Four pairs in 14 evenly spaced levels, with a repulsion that is offset near the Fermi level

A grain has 14 twofold levels at ε₁, …, ε₁₄ = 0, 1, …, 13. With b_i† creating a pair in level i and n_i = b_i†b_i = 0 or 1, H = Σ 2ε_i n_i − Σ G_ij b_i†b_j, where G_ij = 0 if both i and j lie in 2…7, and −0.4 otherwise. Bound the lowest energy E of 8 electrons that are all paired (1,001 states).

Bounds are rounded outwards (lower ones down, upper ones up). Gaps come from the printed numbers.

The best single filling of four levels gives E ≤ 12 + 0.4 = 12.4. Second-order perturbation theory lowers that by 0.4²/7.6 + 0.4²/8.4 + 0.4²/9.6 + 0.4²/10.4 + … (31 terms) ≈ 0.332, to 12.068, which the bounds below show to be under E. ⟨H⟩ is linear in the positive matrix P_ij = ⟨b_i†b_j⟩ of trace 4, and a single pair's energies are ≥ 0.17, 2.01, 3.96, 5.94, …, so E ≥ 4·0.17 = 0.68. Yang's cap of 4·11/14 = 22/7 on P's eigenvalues gives E ≥ (22/7)·0.17 + (6/7)·2.01 ≥ 2.25.

Projected BCS gives E ≤ 12.16317 and diagonalization gives E ≤ 12.11074, a gain of 0.28926 on the single filling, and gaps are shares of that. Minimizing ⟨H⟩ under more and more conditions that every state obeys (⪰ 0 marks a Gram matrix) gives lower bounds:
(1) P ⪰ 0, ⟨n_i⟩ ≤ 1 and Σ⟨n_i⟩ = 4 (105 moments, 20 ms): E ≥ 9.49209, gap 905%. This optimum has |P(1,2)| = 1.00, above √((1 − ⟨n₁⟩)(1 − ⟨n₂⟩)) = √((1 − 1.00)(1 − 1.00)), which (2) forbids.
(2) Holes, ⟨b_i b_j†⟩ ⪰ 0 (105 moments, 20 ms): E ≥ 12.10950, gap 0.43%.
(3) Positive density matrices for all 91 sets of two levels (196 moments, 0.2 s): E ≥ 12.10950, no gain to these digits.
(4) ⟨n_i n_j⟩ ⪰ 0 and Σ_j ⟨n_i n_j⟩ = 4⟨n_i⟩ (196 moments, 0.3 s): E ≥ 12.10950, no gain to these digits. This optimum violates (5), with the eigenvalue −0.0023 at k = 5.
(5) The 28 matrices ⟨m b_i†b_j + (1 − m) b_j b_i†⟩ ⪰ 0, with m = n_k or 1 − n_k and i, j ≠ k (196 moments, 0.4 s): E ≥ 12.10950, no gain to these digits.
(6) Both halves of (5) separately, with Σ_(k≠i,j) ⟨n_k b_i†b_j⟩ = 3 P_ij for i ≠ j (1,288 moments, 2 s): E ≥ 12.11013, gap 0.21%.
At (5), dropping (2) gives 12.10392, (3) gives 12.10950 and (4) gives 12.10950.

Some of the moments at some of these optima (uncertified), beside the trial states':
optimum | (1) | (2) | (4) | projected BCS | diagonalization
⟨n₁⟩ | 1.00 | 0.99 | 0.99 | 1.00 | 0.99
⟨n₂⟩ | 1.00 | 1.00 | 1.00 | 1.00 | 1.00
⟨n₃⟩ | 1.00 | 1.00 | 1.00 | 1.00 | 1.00
⟨n₄⟩ | 0.90 | 0.99 | 0.99 | 1.00 | 0.99
⟨n₅⟩ | 0.05 | 0.01 | 0.01 | 0.0001 | 0.01
⟨n₆⟩ | 0.02 | 0.002 | 0.002 | 7×10⁻⁵ | 0.002
⟨n₇⟩ | 0.01 | 0.001 | 0.001 | 4×10⁻⁵ | 0.001
⟨n₈⟩ | 0.01 | 0.004 | 0.004 | 0.004 | 0.004
⟨n₁₄⟩ | 0.001 | 0.0009 | 0.0009 | 0.0008 | 0.0009
P(4,1) | −0.95 | −0.0006 | −0.0006 | 0.003 | −0.0006
P(4,3) | 0.95 | 0.01 | 0.01 | 0.004 | 0.01
P(4,5) | 0.21 | 0.05 | 0.05 | −0.01 | 0.05
P(4,6) | 0.12 | 0.02 | 0.02 | −0.005 | 0.02
P(4,14) | −0.04 | −0.02 | −0.02 | −0.02 | −0.02
P's top eigenvalue | 4.00 | 1.02 | 1.02 | 1.02 | 1.02

In all, E is 12.11013 to 12.11074, with the lower bound from step (6), whose own certificate isn't printed. Other sectors are bounded by separate runs of step (6) and of the trial states. A single electron added to level 5 blocks it and brings ε = 4, for an energy of 16.13344 to 16.13387, while 4 pairs have 12.11013 to 12.11074 and 5 have 20.04281 to 20.04401. The first minus the mean of the other two, an odd–even difference, is 0.05606 to 0.05740, so an unpaired electron in this level costs energy.